Exactly solvable pieces for the spin-3/2 Heisenberg model on a modulated body-centred cubic lattice, J = (−1, 1/4, 1/4, 1)

Spins 3/2 sit on an infinite body-centred cubic lattice with a periodic pattern of couplings. Its 3D cell has two sites (A1, A2), and A2(1,1,0) is A2 shifted by (1,1,0) cells. Each cell's eight bonds form four symmetry classes:
class 1, J₁ = −1: A1–A2, A1–A2(1,1,0) (making chains)
class 2, J₂ = 1/4: A1–A1(0,1,0), A2–A2(0,1,0) (making chains)
class 3, J₃ = 1/4: A1–A2(0,0,1), A1–A2(1,1,1) (making chains)
class 4, J₄ = 1: A1–A1(1,0,0), A2–A2(1,0,0) (making chains)
H = Σ J Sᵢ·Sⱼ counts each bond once, with ħ = 1. Bound the ground-state energy per site, e.

Decimal bounds are rounded outwards (lower ones down, upper ones up). Gaps and percentages come from the printed numbers.

Let cₖ be the mean of ⟨S·S⟩ over class k. The classes have 1, 1, 1 and 1 bonds per site, so e = −c₁ + (1/4)c₂ + (1/4)c₃ + c₄. An operator inequality on a small piece, averaged over its symmetry copies, constrains c₁, c₂, c₃ and c₄ in any state. Minimizing e under such constraints gives a lower bound. A piece's sites are numbered as listed, and a sum of spins shares its letter with its quantum number.

Single bonds allow −15/4 ≤ c₁, c₂, c₃, c₄ ≤ 9/4, so e ≥ −63/8, with the optimum c = (9/4, −15/4, −15/4, −15/4).

Stars.
(a) On the three-arm star {A1, A1(1,0,0), A1(−1,0,0), A1(0,1,0)}, K = S₂+S₃+S₄ and T = S₁+K give S₁·K = (1/2)T(T+1) − (1/2)K(K+1) − 15/8, with minimum −33/4 at (K, T) = (9/2, 3) (next −27/4 at (7/2, 2), then −21/4 at (5/2, 1)). Its bonds 1–4 (class 2) and 1–2, 1–3 (class 4) give c₂ + 2c₄ ≥ −33/4, which the last optimum's −45/4 violates.
(b) The three-arm star {A1, A1(1,0,0), A1(−1,0,0), A2(0,0,1)} has the levels of (a). Its bonds 1–4 (class 3) and 1–2, 1–3 (class 4) give c₃ + 2c₄ ≥ −33/4, which the last optimum's −45/4 violates.
By c₁ ≤ 9/4, (a) and (b), e = (−c₁) + (1/4)(c₂ + 2c₄) + (1/4)(c₃ + 2c₄) ≥ −9/4 − 33/16 − 33/16 = −51/8, now at c = (9/4, −9/4, −9/4, −3).

Complete multipartite pieces.
(c) On the square {A1, A1(1,1,0), A1(1,0,0), A1(0,1,0)} (opposite corners first), K = S₁+S₂, L = S₃+S₄ and T = K+L give K·L = (1/2)T(T+1) − (1/2)L(L+1) − (1/2)K(K+1), with minimum −12 at (K, L, T) = (3, 3, 0) (next −11 at (3, 3, 1)). Its bonds 1–4, 2–3 (class 2) and 1–3, 2–4 (class 4) give 2c₂ + 2c₄ ≥ −12, which the last optimum's −21/2 satisfies.
They gain nothing, as c = (9/4, −9/4, −9/4, −3) still satisfies all 16 inequalities kept for these pieces. The others aren't listed here.

Trial states give upper bounds.
Put the whole cell up, reversing with each step along the first, second or third axis. Then 0 of 2, 2 of 2, 2 of 2 and 2 of 2 bonds are antiparallel, so c = (9/4, −9/4, −9/4, −9/4) and e ≤ −45/8 = −5.625.
On each antiparallel bond of class 4, with i up and j down, now apply exp(−2iθ SˣᵢSʸⱼ), and write s = sin θ, u = cos θ. These gates commute, and a partner of spin S shortens a site's mean spin by u^(2S). Summing 2S over a site's partners gives m = 6. With g = uᵐ⁻¹, a gated bond's ⟨S·S⟩ is multiplied by gᵢgⱼ + s(gᵢ + gⱼ), and any other's by u^(2S) for each partner that its ends don't share:
  c₁ = (9/4)u¹²
  c₂ = −(9/4)u¹²
  c₃ = −(9/4)u¹²
  c₄ = −(9/4)u¹⁰ − (9/2)su⁵
At s = 0.07, c ≈ (2.18466, −2.18466, −2.18466, −2.50657) and e ≤ −5.7835.

Each row keeps the pieces above it, except in the last column. Gaps run from the exact fractions above to the −5.7835 of the gated state, relative to its magnitude.
pieces added | inequalities kept for these pieces (the strongest for each left side) | e ≥ | gap | e ≥ from these and single bonds
single bonds | 8 | −7.8750 | 36% | −7.8750
stars | 39 | −6.3750 | 10% | −6.3750
complete multipartite pieces | 16 | −6.3750 | 10% | −7.1250
The last column also rests on:
  2c₃ + 2c₄ ≥ −12, from equal weights on the square {A1, A2(1,0,1), A1(1,0,0), A2(0,0,1)} (opposite corners first)
  for complete multipartite pieces, e = (−c₁) + (1/2)c₄ + (1/8)(2c₂ + 2c₄) + (1/8)(2c₃ + 2c₄) ≥ −9/4 − 15/8 − 3/2 − 3/2 = −57/8
Of the inequalities kept in all rows together, 51 aren't printed above, as no bound in the table needs them.

So −6.3750 ≤ e ≤ −5.7835. The gated state leaves slack 0.0653 in c₁ ≤ 9/4, 1.0522 in (a) and 1.0522 in (b). Multiplied by 1, 1/4 and 1/4, that is 11.0%, 44.5% and 44.5% of the gap of 0.5915. With e ≤ −5.7835, single bonds and the lettered inequalities force c₁ ≥ 1.658; c₂ ≤ 1.616; c₃ ≤ 1.616; c₄ ≤ −1.658.

Varying J₃ alone also uses:
  2c₄ ≥ −6, from equal weights on the two-arm star {A1, A1(1,0,0), A1(−1,0,0)}
  2c₃ + c₄ ≥ −33/4, from equal weights on the three-arm star {A1, A1(1,0,0), A2(0,0,1), A2(1,1,1)}
  c₂ + 2c₃ ≥ −33/4, from equal weights on the three-arm star {A1, A1(0,1,0), A2(0,0,1), A2(1,1,1)}
  2c₃ + 2c₄ ≥ −21/2, from equal weights on the four-arm star {A1, A1(1,0,0), A1(−1,0,0), A2(0,0,1), A2(1,1,1)}
  2c₂ + 2c₃ + 2c₄ ≥ −15, from equal weights on the six-arm star {A1, A1(1,0,0), A1(−1,0,0), A1(0,1,0), A1(0,−1,0), A2(0,0,1), A2(1,1,1)}
The bound is then a broken line:
J₃ | optimal c | e ≥
0 to 1 | (9/4, −9/4, −9/4, −3) | −93/16 − (9/4)J₃
1 to 2 | (9/4, −9/4, −3, −9/4) | −81/16 − 3J₃